An off-centre donor in a parabolic well and a parallel magnetic field

The confinement has ω_x = 0.25, and B = 0.25 lies along z. In effective atomic units and without spin, H = ½(p + A)² + 0.03125(x − 0.5)² − 1/r, with A = (0, 0.25x, 0). Enclose E, the lowest level with odd parity under z → −z, in the 3D continuum.

Bounds, including intermediate ones, are rounded outwards (lower ones down, upper ones up). Gaps and percentages come from the printed numbers.

Expanded, H = H₀ − 1/r with H₀ = ½p² + 0.0625x² − 0.03125x + 0.25x p_y + 0.0078125. Its normal modes have Ω⁴ − 0.125Ω² = 0, or Ω = 0 and 0.3536, and motion along z is free. So its spectrum in the sector starts at E₀ ≈ 0.1768.

By the diamagnetic inequality in the half-space z > 0, 0.41(p + A)² − 1/r ≥ −0.125/0.82. The rest of H is at least 0.0576, so E ≥ −0.0949. Giving 0.215p² to the attraction puts its level n = 2 at −0.125/0.43. Then H₀ − 0.215p² has Ω⁴ − 0.07125Ω² = 0, or Ω = 0 and 0.2669; and a classical minimum of −43/1792, so it's at least 0.1094. Together, E ≥ −0.1813. From above, the trial function r e^(−λr) with nℓ, m = 2p, 0 has ⟨H⟩ = 0.5λ² − 0.5λ + 0.0078125 + 0.09375/λ², and λ = 0.83 gives E ≤ 0.0734.

To prove E ≥ ε, show that H − ε has no negative eigenvalue. For a share t of the kinetic energy, write H − ε = [t(p² + λ²)/2 − 1/r] + W. The bracket is diagonal in the Sturmians, which are Coulomb functions with the common exponent λ and ⟨1/r⟩ = 1. Its entries are tλn − 1, with n = radial nodes + ℓ + 1, so only the first few are negative. If W ≥ 0, then W ≥ WP(PWP)⁻¹PW for any projector P (Aronszajn), and with P on a few Sturmians that leaves a finite matrix. For one function φ, with w = ⟨s, Wφ⟩ on each Sturmian s, the determinant changes sign, so that one negative eigenvalue is lifted, if ⟨φ, Wφ⟩ + Σw²/(tλn − 1) < 0. Sturmians left out of a table have w = 0.

Take t = 0.38, λ = 1 and ε = −0.064. Then H₀ − 0.19p² has Ω⁴ − 0.0775Ω² = 0, or Ω = 0 and 0.27839; and a classical minimum of −19/1536, so it's at least 0.12682. That is at least ε + tλ²/2 = 0.126, so W ≥ 0. For the single Sturmian φ with nℓ, m = 2p, 0,
  Wφ = [1.24/r − 0.4281875 + 0.0625x² − 0.03125x + 0.25x p_y]φ.
The table has each operator's element between s and φ at λ = 1. By scaling, w is their sum with the weights −0.4281875, 0.0625, −0.03125 and 0.25, plus 1.24 for s = φ.
s (nℓ, m) | overlap | x² | x | x p_y | w | tλn − 1 | w²/(tλn − 1)
2p, 0 | 2 | 3 | 0 | 0 | 0.5711 | −0.24 | −1.359
3p, 0 | −1 | −9/2 | 0 | 0 | 0.1469 | 0.14 | 0.1541
3d, 1 | 0 | 0 | −3√2/2 | 0 | 0.06629 | 0.14 | 0.03139
3d, −1 | 0 | 0 | 3√2/2 | 0 | −0.06629 | 0.14 | 0.03139
4p, 0 | 0 | 9√10/10 | 0 | 0 | 0.1779 | 0.52 | 0.06086
4d, 1 | 0 | 0 | √3/2 | 0 | −0.02706 | 0.52 | 0.0014
4d, −1 | 0 | 0 | −√3/2 | 0 | 0.02706 | 0.52 | 0.0014
4f, 2 | 0 | 2√3 | 0 | √3/2 | 0.4330 | 0.52 | 0.3606
4f, 0 | 0 | −6√10/5 | 0 | 0 | −0.2372 | 0.52 | 0.1082
4f, −2 | 0 | 2√3 | 0 | −√3/2 | 0 | 0.52 | 0
5p, 0 | 0 | −3√5/10 | 0 | 0 | −0.04193 | 0.9 | 0.0020
5f, 2 | 0 | −√6/2 | 0 | 0 | −0.07655 | 0.9 | 0.006511
5f, 0 | 0 | 3√5/5 | 0 | 0 | 0.08385 | 0.9 | 0.007812
5f, −2 | 0 | −√6/2 | 0 | 0 | −0.07655 | 0.9 | 0.006511
The last column and ⟨φ, Wφ⟩ = 0.5711 add up to −0.016 < 0. That lifts the bracket's only negative entry, so E ≥ −0.064.

Now P takes all Sturmians with n ≤ N. The upper bound is Rayleigh–Ritz's in the same shells, with its own λ, and both are checked in interval arithmetic.
N | functions | λ | t | lower | upper | gap/binding | seconds, given λ
2 | 1 | 1 | 0.38 | −0.064 | 0.074 | 0.74 | 0.01
3 | 4 | 0.95 | 0.4 | −0.062 | 0.059 | 0.65 | 0.01
4 | 10 | 0.95 | 0.36 | −0.040 | 0.010 | 0.27 | 0.02
6 | 35 | 1.2 | 0.236 | −0.0192 | −0.0044 | 0.079 | 0.04
8 | 84 | 1.2 | 0.23 | −0.0139 | −0.0083 | 0.030 | 0.05
11 | 220 | 1.2 | 0.22 | −0.01054 | −0.00931 | 0.0066 | 0.2
15 | 560 | 1.5 | 0.15 | −0.00971 | −0.00957 | 7.5e-4 | 1
With E₀ ≈ 0.176777, the binding energy obeys 0.18634 ≤ E₀ − E ≤ 0.18649, and relative gaps use its lower end. The earlier lower bounds fall short of the best upper one by 46% (diamagnetic inequality), 92% (shared kinetic energy) and 29% (one-function projection).

Perturbation theory from −1/8 adds 49/128 at first order, and −1.65 (ℓ = 1), −39/512 (ℓ = 2) and −2.69375 (ℓ = 3) at second order. Its total, −4.16, is below the best lower bound by 2230% of the binding energy.

Keeping only the lowest angular momenta, at N = 11 and the same λ, with t searched afresh:
max ℓ | its weight in ψ at N = 15 (uncertified) | lower | upper
1 | 0.8548 | −0.069 | 0.060
2 | 0.0279 | −0.066 | 0.055
3 | 0.0954 | −0.031 | 0.006
4 | 0.0039 | −0.029 | 0.005
5 | 0.0142 | −0.0170 | −0.0056

The best Ritz function's moments (uncertified), with the first trial's in brackets, are ⟨1/r⟩ ≈ 0.322 (0.415), ⟨x²⟩ ≈ 1.56 (2.18), ⟨y²⟩ ≈ 3.30 (2.18), ⟨z²⟩ ≈ 12.4 (6.53), ⟨x⟩ ≈ 0.345 (0) and ⟨L_z⟩ ≈ 0.107 (0).

Other levels, bounded the same way:
sector | level | lower | upper | level − E ≥ | ≤
even in z | 1 | −0.45350 | −0.45346 | −0.44393 | −0.44375

Varying B:
B | E₀ | binding at least | at most
0.0875 | 0.1324 | 0.17171 | 0.17179
0.175 | 0.1526 | 0.17873 | 0.17891
0.25 | 0.1768 | 0.18634 | 0.18649
0.35 | 0.2151 | 0.19669 | 0.19757